Weighted cluster bounds for the Hubbard model with exchange on the Bernal bilayer of honeycomb lattices at n = 1

Spin-½ electrons move on an infinite two-dimensional lattice with sites A, B, C and D in each cell. Each cell's bonds, with the far end's cell offset in brackets, are of two types:
  α (in the layers): A–B, C–D, B–A(1,0), D–C(1,0), B–A(0,1), D–C(0,1), with t = 1, J = 0.5
  β (between the layers): B–C, with t = 0.25, J = 0.03
Coordination numbers are 3 for A and D, and 4 for B and C.

  H = Σ_bonds [−t T_ij + J S_i·S_j] + Σ_sites (U/2) q_i²,

with T_ij = Σ_σ (c†_iσ c_jσ + h.c.), q_i = n_i − 1 and S_i the spin at i. Here U = 3. There is n = 1 electron per site, and e is the ground-state energy per site. How well do clusters of 2 to 8 sites bound e from below?

Bounds are rounded outwards (lower ones down, upper ones up), and levels are rounded down unless marked “about”. Unless stated otherwise, gaps and percentages come from the printed numbers.

Single bonds. Sharing each site's terms equally among its bonds writes H as a sum of two-site operators h.
  α, 6 per cell (1 = A, 2 = B): h = −T_12 + 0.5 S_1·S_2 + 0.5 q_1² + 0.375 q_2². Its covalent and even ionic singlets form [[−0.375, −2], [−2, 0.875]]. With N = 0 to 4 electrons the lowest levels are 0.875, 0.4375 − 0.0625√257 ≥ −0.5645, 0.25 − 0.125√281 ≥ −1.8454, 0.4375 − 0.0625√257 ≥ −0.5645 and 0.875.
  β, 1 per cell (1 = B, 2 = C): h = −0.25 T_12 + 0.03 S_1·S_2 + 0.375(q_1² + q_2²). Its covalent and even ionic singlets form [[−0.0225, −0.5], [−0.5, 0.75]]. The levels are 0.75, 0.125, −0.2681, 0.125 and 0.75.
The minima add, so e ≥ [6 × (−1.8454) − 0.2681]/4 ≥ −2.8352.

Upper bounds come from trial states. Uncorrelated sites, filled at random so as to minimize just the on-site terms, have energy 0. A Hartree–Fock state (local spins up to 0.29, hardly any net spin) gives e ≤ −0.9571. Separate strips holding 6/7 of the bonds, in matrix-product states of bond dimension 120, give e ≤ −0.8988. A gap is the distance from a lower bound to −0.9571, relative to the energy 0.9571 gained over the uncorrelated sites.

Anderson's clusters. Averaging a ground state over the lattice's symmetries keeps its energy and gives equivalent terms equal means. The equivalent sites are A ~ D and B ~ C. So if a cluster operator h has the same total coefficient, for each type of term, as one cell of H, then 4e = ⟨h⟩, which is at least the lowest level λ of h over all sectors of particle number and Sᶻ. Particle–hole symmetry makes a chemical potential unnecessary. A cluster's means refer to the lowest state of h, or to a mixture if there are several. The table gives the lower bound on e when each total is shared equally, and when the shares are optimized. Sites are named by position, so B10 is site B of cell (1,0).
row | sites | shape | bonds | largest sector | equal weights | optimized | gap | seconds
(a) | A00 B00 C00 | path | 1α 1β | 9 | −2.8369 | −2.7056 | 183% | <0.1
(b) | B00 C00 D00 A01 | path | 2α 1β | 36 | −2.7056 | −2.7056 | 183% | <0.1
(c) | A00 B00 C00 A01 | star | 2α 1β | 36 | −1.8982 | −1.7634 | 84% | <0.1
(d) | B00 C00 D00 A01 A10 | tree | 3α 1β | 100 | −2.0803 | −1.7634 | 84% | 0.1
(e) | A00 B00 C00 A01 A10 | star | 3α 1β | 100 | −1.5204 | −1.3870 | 45% | 0.1
(f) | B00 C00 D00 A01 B01 C01 | 6-ring | 4α 2β | 400 | −1.7769 | −1.7769 | 86% | 0.1
(g) | A00 B00 C00 A01 B01 A10 | tree | 4α 1β | 400 | −1.6659 | −1.3180 | 38% | 0.6
(h) | B00 C00 A01 B01 A10 B10 A11 | 6-ring, one dangling site | 6α 1β | 1225 | −1.6120 | −1.5509 | 62% | 1
(i) | A01 B01 C01 A02 B10 A11 B11 | tree | 5α 1β | 1225 | −1.5077 | −1.2719 | 33% | 2
(j) | B00 C00 D00 A01 B01 A10 B10 A11 | 6-ring, two dangling sites | 7α 1β | 4900 | −1.7193 | −1.5509 | 62% | 12
(k) | D01 D10 A11 B11 C11 D11 A12 A21 | tree | 6α 1β | 4900 | −1.3867 | −1.3867 | 45% | 2
With equal weights (d), (f), (g), (h) and (j) each lose to some smaller cluster. Optimized, (g) with 6 sites beats every equal-weight row. At equal size, optimized (g) beats (f), (i) beats (h) and (k) beats (j) despite having fewer bonds.

Number the sites as listed, from 1. Row (a) has bonds α 12, β 23. Its optimized weights round to
  h = −6 T_12 − 0.25 T_23 + 3 S_1·S_2 + 0.03 S_2·S_3 + 3 q_1² + 3 q_2².
With 0, 1, 2, … electrons the lowest levels are about 6.00, −3.00, −10.822, −10.822, −10.822, −3.00, 6.00. The proved minimum gives e ≥ −10.8221/4 ≥ −2.7056.

Row (e) has bonds α 12 24 25, β 23. Its optimized weights round to
  h = −6(T_12 + T_24 + T_25)/3 − 0.25 T_23 + 3(S_1·S_2 + S_2·S_4 + S_2·S_5)/3 + 0.03 S_2·S_3 + 3(q_1² + q_4² + q_5²)/3 + 3 q_2².
The levels are about 6.00, 0.39, −3.98, −4.77, −5.545, −5.549, −5.545, −4.77, −3.98, 0.39, 6.00. The proved minimum gives e ≥ −5.5492/4 = −1.3873. A separate certificate, not shown, has less rounded coefficients, and its own minimum over all particle numbers gives −1.3870.

Row (g) has bonds α 12 24 26 45, β 23. Its optimized weights round to
  h = −3(T_12 + T_26)/2 − 2.33 T_24 − 0.67 T_45 − 0.25 T_23 + 3.33(S_1·S_2 + S_2·S_6)/2 + 0.51 S_2·S_4 − 0.84 S_4·S_5 + 0.03 S_2·S_3 − 0.28(q_1² + q_6²)/2 + 3.28 q_4² + 3 q_2².
The levels are about 6.00, 0.11, −4.29, −5.249, −5.271, −5.271, −5.272, −5.271, −5.271, −5.249, −4.29, 0.11, 6.00. The proved minimum gives e ≥ −5.2723/4 ≥ −1.3181. A separate certificate with less rounded coefficients gives −1.3180.

Row (i) has bonds α 12 24 26 56 67, β 23. In its certificate, h is the sum over rows of the coefficient times the average of the operators.
operators | equal share | mean at equal shares (uncertified) | optimized coefficient, rounded
T_ij on α bonds, total −6:
  T_12, T_24 | 2/5 | 1.22 | −2.14
  T_26 | 1/5 | 0.63 | −2.14
  T_56, T_67 | 2/5 | 1.23 | −1.72
q_i² on A and D, total 3:
  q_1², q_4² | 2/3 | 0.20 | −0.1
  q_6² | 1/3 | 0.36 | 3.1
q_i² on B and C, total 3:
  q_2² | 1/4 | 0.36 | 3.05
  q_3² | 1/4 | 0.01 | 0
  q_5², q_7² | 1/2 | 0.21 | −0.05
S_i·S_j on α bonds, total 3:
  S_1·S_2, S_2·S_4 | 2/5 | −0.28 | 1.69
  S_2·S_6 | 1/5 | −0.08 | 0.7
  S_5·S_6, S_6·S_7 | 2/5 | −0.28 | 0.61
The terms that leave no choice add −0.25 T_23 + 0.03 S_2·S_3.
The levels are about 6.00, 0.44, −3.69, −4.38, −5.090, −5.089, −5.090, −5.090, −5.090, −5.089, −5.090, −4.38, −3.69, 0.44, 6.00. The proved minimum gives e ≥ −5.0898/4 ≥ −1.2725. A separate certificate with less rounded coefficients gives −1.2719. Equal weights let ⟨T_56⟩ exceed ⟨T_26⟩ by 0.60, and the optimum brings both to about 1.02.

Reweighting (i) gains 0.2358, or 43% of its gap at equal weights. By the unrounded bounds of separate runs, reweighting only q_i² gives 62% of that gain, only S_i·S_j gives 27% and only T_ij gives 23%. Reweighting all but q_i² gives 30%, all but S_i·S_j gives over 99% and all but T_ij gives 84%.

The gap 0.3148 of (i) splits among the terms of H by the difference of their uncertified means:
term | coefficient per site | mean in the bound | in the best trial state | part of the gap
T_ij on α bonds | −1.5 | 1.0219 | 0.8879 | 0.2010
T_ij on β bonds | −0.0625 | 0.1940 | 0.1892 | 0.0003
q_i² on A and D | 0.75 | 0.2870 | 0.3342 | 0.0354
q_i² on B and C | 0.75 | 0.2961 | 0.3379 | 0.0314
S_i·S_j on α bonds | 0.75 | −0.2188 | −0.1559 | 0.0472
S_i·S_j on β bonds | 0.0075 | −0.0124 | −0.0844 | −0.0005

Result: −1.2719 ≤ e ≤ −0.9571, a gap of 33%. The lower bound comes from the separate certificate for row (i).